Quantum bond vibrations in a C₂₀H₁₄ skeleton with two six-membered rings and two eight-membered rings

In a Su–Schrieffer–Heeger model without Coulomb terms, 20 π electrons in all, each of spin ½, move on 20 carbon atoms, bonded along 1–2–3–4–5–6–1, 3–20–19–18–17–13–14–15–16–11–12–13, 4–12, 5–7–8–9–10–11. The one-electron matrix h has −t on each of the 23 bonds, and each t is the coordinate of its own untruncated oscillator, with the potential (t − 1)²/κ and the quantum ω. In units of an unstrained bond's hopping, κ = 0.6 and ω = 0.05. Enclose the ground energy E, counted from the free oscillators' zero-point energy.

Bounds are rounded outwards (lower ones down, upper ones up), and both terms of a bond's energy are rounded so as to lower it. The tables' gaps come from the printed numbers.

At t = 1, det(x + h) = (x − 1)(x + 1)(x³ − 3x − 1)(x³ − 3x + 1)(x⁶ − 2x⁵ − 6x⁴ + 11x³ + 7x² − 11x − 2)(x⁶ + 2x⁵ − 6x⁴ − 11x³ + 7x² + 11x − 2). The occupied Hückel levels are −2.488, −2.092, −1.879, −1.569, −1.532, −1.310, −1.106, −1.000, −0.347, −0.169, which before rounding give −26.988. A Lewis structure that doubles 1–2, 3–20, 4–12, 5–6, 7–8, 9–10, 11–16, 13–17, 14–15, 18–19, at t = 1.6, gives E ≤ −10·2.6 = −26.

At any geometry the electrons' energy is at least −tr|X|, with X = h − μ, and tr|X| ≤ tr(A + XA⁻¹X)/2 for every matrix A > 0. That is quadratic in the t's, so H lies above a set of softened harmonic oscillators. For μ = 0 and a diagonal A, each atom adds −A/2. A bond gains −ct², with c the mean of 1/A on its two atoms, and its ground energy is −c/(1 − κc) + (ω/2)(√(1 − κc) − 1).
A = 2.1, as in McClelland's bound, gives E ≥ −20·1.05 − 23(0.6667 + 0.0039) = −36.4238. Better, take A = 2 on the 14 atoms with two bonds and 2.4 on the six atoms with three bonds:
ten bonds of type 2–2: c = 1/2, 1 − κc = 7/10, energy −0.7143 − 0.0041
eight bonds of type 2–3: c = 11/24, 1 − κc = 29/40, energy −0.6322 − 0.0038
five bonds of type 3–3: c = 5/12, 1 − κc = 3/4, energy −0.5556 − 0.0034
So E ≥ −(14·2 + 6·2.4)/2 − 10·0.7184 − 8·0.636 − 5·0.559 = −36.267.

From above, relaxing the bonds to t = 1 + κp, with p the bond order, moves the levels to −3.30, −2.85, −2.55, −2.18, −2.03, −1.76, −1.54, −1.34, −0.63, −0.46, at an elastic cost of 5.172. From the unrounded levels, that determinant gives E ≤ −32.092, and mixing in states with one phonon and one electron–hole pair gives E ≤ −32.125 (30 ms). The unrounded levels' HOMO–LUMO gap goes from 0.338 to 0.914. The tables give upper minus lower bound relative to the upper bound's gain over Hückel, here 5.137. The choice A = |X|, with μ at the Fermi level, makes the inequality exact at one geometry. At the relaxed one its diagonal is 1.86, 1.78, 2.10, 1.99, 2.10, 1.78, 1.73, 1.79, 1.79, 1.73, 2.10, 1.99, 2.10, 1.78, 1.86, 1.78, 1.73, 1.79, 1.79, 1.73. The first two rows are worked above, and each later bound is a separate certificate with a full matrix A.
A | E ≥ | gap
a number | −36.4238 | 84%
by number of bonds | −36.267 | 81%
|X| with every t ≈ 1.35 | no bound: the oscillators are unstable | undefined
|X| at the relaxed geometry | −32.249 | 2.4%
optimized (6 ms) | −32.248 | 2.4%

At the relaxed geometry the comparison potential touches the true one and is convex, so for classical nuclei that geometry is the global minimum (to 10⁻⁶ in energy). The optimized A leaves frequencies of 0.56 to 0.87 times ω. Against the determinant it loses 0.156, 0.88% of that in the potential's minimum and 99.12% in zero-point energy, while the phonon admixture gains 0.033. Uncertified:
bonds | Hückel p | relaxed t | mean t in the lower bound
1–2, 1–6, 14–15, 15–16 | 0.66 | 1.40 | 1.40
2–3, 5–6, 11–16, 13–14 | 0.60 | 1.37 | 1.37
3–4, 4–5, 11–12, 12–13 | 0.59 | 1.37 | 1.36
3–20, 5–7, 10–11, 13–17 | 0.40 | 1.21 | 1.21
4–12 | 0.31 | 1.17 | 1.18
7–8, 9–10, 17–18, 19–20 | 0.81 | 1.52 | 1.51
8–9, 18–19 | 0.46 | 1.23 | 1.24

one change | range of relaxed t | E ≥, relaxed A | E ≥, optimized A | E ≤ | gap
ω = 0.03 | as above | −32.186 | −32.186 | −32.112 | 1.4%
ω = 0.3 | as above | −33.031 | −32.985 | −32.270 | 14%
ω = 0.5 | as above | −33.656 | −33.535 | −32.364 | 22%
ω = 1 | as above | −35.220 | −34.804 | −32.552 | 40%
κ = 0.1 | 1.03 to 1.08 | −27.866 | −27.865 | −27.836 | 3.4%
κ = 0.2 | 1.06 to 1.17 | −28.741 | −28.741 | −28.687 | 3.2%
κ = 0.3 | 1.09 to 1.25 | −29.617 | −29.616 | −29.542 | 2.9%
κ = 1.2 | 1.31 to 2.08 | −37.560 | −37.559 | −37.371 | 1.8%
κ = 1.5 | 1.37 to 2.37 | −40.241 | −40.240 | −40.026 | 1.6%